Rydberg blockade on a 30-site patch of the square lattice, at detuning Δ = 1

30 atoms sit on a square grid of spacing 1 (dots are empty):
  1  .  .  .  .  .
  2  3  4  5  6  7
  8  .  9 10 11 12
  .  .  . 13 14 15
  .  .  . 16 17 18
 19  . 20 21 22 23
 24 25 26 27 28 29
 30  .  .  .  .  .
A radius of 1.6 blockades 73 pairs. No such pair may be doubly excited. In units of half the Rabi frequency, H = −Σ σˣᵢ − Δk on the allowed configurations, where k counts excited atoms and Δ = 1. Bound the lowest energy E₀.

Bounds, including those on Hψ/ψ, ⟨k⟩ and the cliques' levels, are rounded outwards (lower ones down, upper ones up). Widths come from the printed bounds.

Keeping the blockade only inside the cliques {1,2,3}, {4,5,9,10}, {6,7,11,12}, {8}, {13,16}, {14,15,17,18}, {19}, {20,21,26,27}, {22,23,28,29}, {24,25,30} enlarges the space, which can only lower the energy. Each clique is then a superatom whose drive grows as √size, with lowest level −(1 + √(1 + 4×4))/2 > −2.562, −(1 + √(1 + 4×3))/2 > −2.303, −(1 + √(1 + 4×2))/2 = −2 and −(1 + √(1 + 4×1))/2 > −1.619, so E₀ ≥ −5×2.562 − 2×2.303 − 2 − 2×1.619 = −22.654.

Off-diagonal elements are ≤ 0, so E₀ ≥ min Hψ/ψ for any ψ > 0 (Barta). The N(k) configurations with k excitations leave at most F(k) atoms free to be excited. Take ψ = 0.7ᵏ. Then Hψ/ψ (last column) is lowest for an excited set that leaves the most free:
k | N | such a set | its free atoms | F | −k/0.7 − k − 0.7F ≥
0 | 1 | {} | {1…30} | 30 | −21
1 | 30 | {1} | {4…30} | 27 | −21.33
2 | 362 | {1,8} | {4,5,6,7,9…30} | 26 | −23.06
3 | 2292 | {1,8,19} | {4,5,6,7,9…18,20,21,22,23,26…30} | 23 | −23.39
4 | 8335 | {1,8,19,30} | {4,5,6,7,9…18,20,21,22,23,26,27,28,29} | 22 | −25.12
5 | 17,958 | {1,4,8,19,30} | {6,7,11…18,20,21,22,23,26,27,28,29} | 18 | −24.75
6 | 22,962 | {1,4,6,8,19,30} | {13…18,20,21,22,23,26,27,28,29} | 14 | −24.38
7 | 17,100 | {1,4,6,8,13,19,30} | {15,18,20,21,22,23,26,27,28,29} | 10 | −24
8 | 7128 | {1,4,6,8,13,15,19,30} | {20,21,22,23,26,27,28,29} | 8 | −25.03
9 | 1532 | {1,4,6,8,13,15,19,20,30} | {22,23,28,29} | 4 | −24.66
10 | 132 | {1,4,6,8,13,15,19,20,22,30} | {} | 0 | −24.29
So this ψ gives E₀ ≥ −25.12. From above, ψ = 0.8ᵏ weights the rows by N×0.64ᵏ ≈ 1, 19.2, 148, 601, 1398, 1928, 1578, 752, 201, 27.6, 1.52. The unrounded weights give ⟨k⟩ ≥ 5.101, so E₀ ≤ −(1 + 2/0.8)⟨k⟩ ≤ −17.85.

Now let ψ be any function of k. Barta gives E₀ ≥ −24.49 if every ratio r(k) = ψ(k+1)/ψ(k) has F(k)r(k) ≤ 24.49 − k − k/r(k−1). Rounding each down:
  r(0) = 24.49/30 → 0.816333
  r(1) = (24.49 − 1 − 1/0.816333)/27 → 0.824629
  r(2) = (24.49 − 2 − 2/0.824629)/26 → 0.771717
  r(3) = (24.49 − 3 − 3/0.771717)/23 → 0.765328
  r(4) = (24.49 − 4 − 4/0.765328)/22 → 0.693794
  r(5) = (24.49 − 5 − 5/0.693794)/18 → 0.682402
  r(6) = (24.49 − 6 − 6/0.682402)/14 → 0.69268
  r(7) = (24.49 − 7 − 7/0.69268)/10 → 0.738432
  r(8) = (24.49 − 8 − 8/0.738432)/8 → 0.707029
  r(9) = (24.49 − 9 − 9/0.707029)/4 → 0.690169
and finally 24.49 − 10 − 10/0.690169 ≈ 0.00080 ≥ 0. This is a tridiagonal eigenproblem with squared off-diagonals (k+1)F(k) = 30, 54, 78, 92, 110, 108, 98, 80, 72, 40. Rayleigh's upper bound replaces F(k) by its mean (k+1)N(k+1)/N(k), giving 30, 2²×362/30 ≈ 48.3, 3²×2292/362 ≈ 57.0, 4²×8335/2292 ≈ 58.2, 5²×17958/8335 ≈ 53.9, 6²×22962/17958 ≈ 46.0, 7²×17100/22962 ≈ 36.5, 8²×7128/17100 ≈ 26.7, 9²×1532/7128 ≈ 17.4, 10²×132/1532 ≈ 8.62.

Or each excited atom brings its own factor:
atoms | neighbours | factor | true occupation ≈
1, 8, 19, 30 | 1: {2,3} | 1.34 | 0.67
2, 24 | 2: {1,3,8} | 0.4 | 0.02
7, 29 | 7: {6,11,12} | 0.65 | 0.37
4, 26 | 4: {3,5,9,10} | 0.64 | 0.31
3, 25 | 3: {1,2,4,8,9} | 0.4 | 0.01
5, 27 | 5: {4,6,9,10,11} | 0.64 | 0.15
6, 28 | 6: {5,7,10,11,12} | 0.65 | 0.13
9, 20 | 9: {3,4,5,10,13} | 0.64 | 0.10
12, 23 | 12: {6,7,11,14,15} | 0.64 | 0.10
15, 18 | 15: {11,12,14,17,18} | 0.89 | 0.27
13, 16 | 13: {9,10,11,14,16,17} | 0.89 | 0.26
10, 21 | 10: {4,5,6,9,11,13,14} | 0.64 | 0.05
11, 22 | 11: {5,6,7,10,12,13,14,15} | 0.63 | 0.02
14, 17 | 14: {10,11,12,13,15,16,17,18} | 0.31 | 0.02
Of the 77,832 configurations, none is worse than the first of these three:
  {3,5,7,13,15,20,22,24} excited, none free: −8 − 2/0.4 − 2/0.64 − 1/0.65 − 2/0.89 − 1/0.63 ≥ −21.498
  {3,5,7,13,15,22,24,26} excited, none free: −8 − 2/0.4 − 2/0.64 − 1/0.65 − 2/0.89 − 1/0.63 ≥ −21.498
  {2,5,7,13,15,20,22,24} excited, none free: −8 − 2/0.4 − 2/0.64 − 1/0.65 − 2/0.89 − 1/0.63 ≥ −21.498
So E₀ ≥ −21.498, against −25.12 with one factor.

Barta's and Rayleigh's bounds, each optimized separately, with parameters counted after symmetry and widths relative to the 9.3464 that driving provably gains below −10:
  ψ(k), from the two tridiagonal eigenvalues (10 parameters): [−24.4900, −17.9390], 70%
  a factor per excited atom (14 parameters, 0.3 s): [−21.4459, −19.2446], 24%
  × a function of k (23 parameters, 0.7 s): [−21.3760, −19.2526], 23%
  × a factor per free atom (35 parameters, 2 s): [−19.8184, −19.3364], 5.2%
  × pair factors at distance 2 in the blockade graph (72 parameters, 20 s): [−19.6631, −19.3397], 3.5%
  eigenvector (all 77,832 configurations, 0.2 s): [−19.3465, −19.3464]

Eigenvectors also give E₀ ≥ −17.845 at Δ = 0.75 and −20.9786 at 1.25. By concavity in Δ, the ground state's ⟨k⟩ lies between 4(19.3464 − 17.845) = 6.0056 and 4(20.9786 − 19.3464) = 6.5288.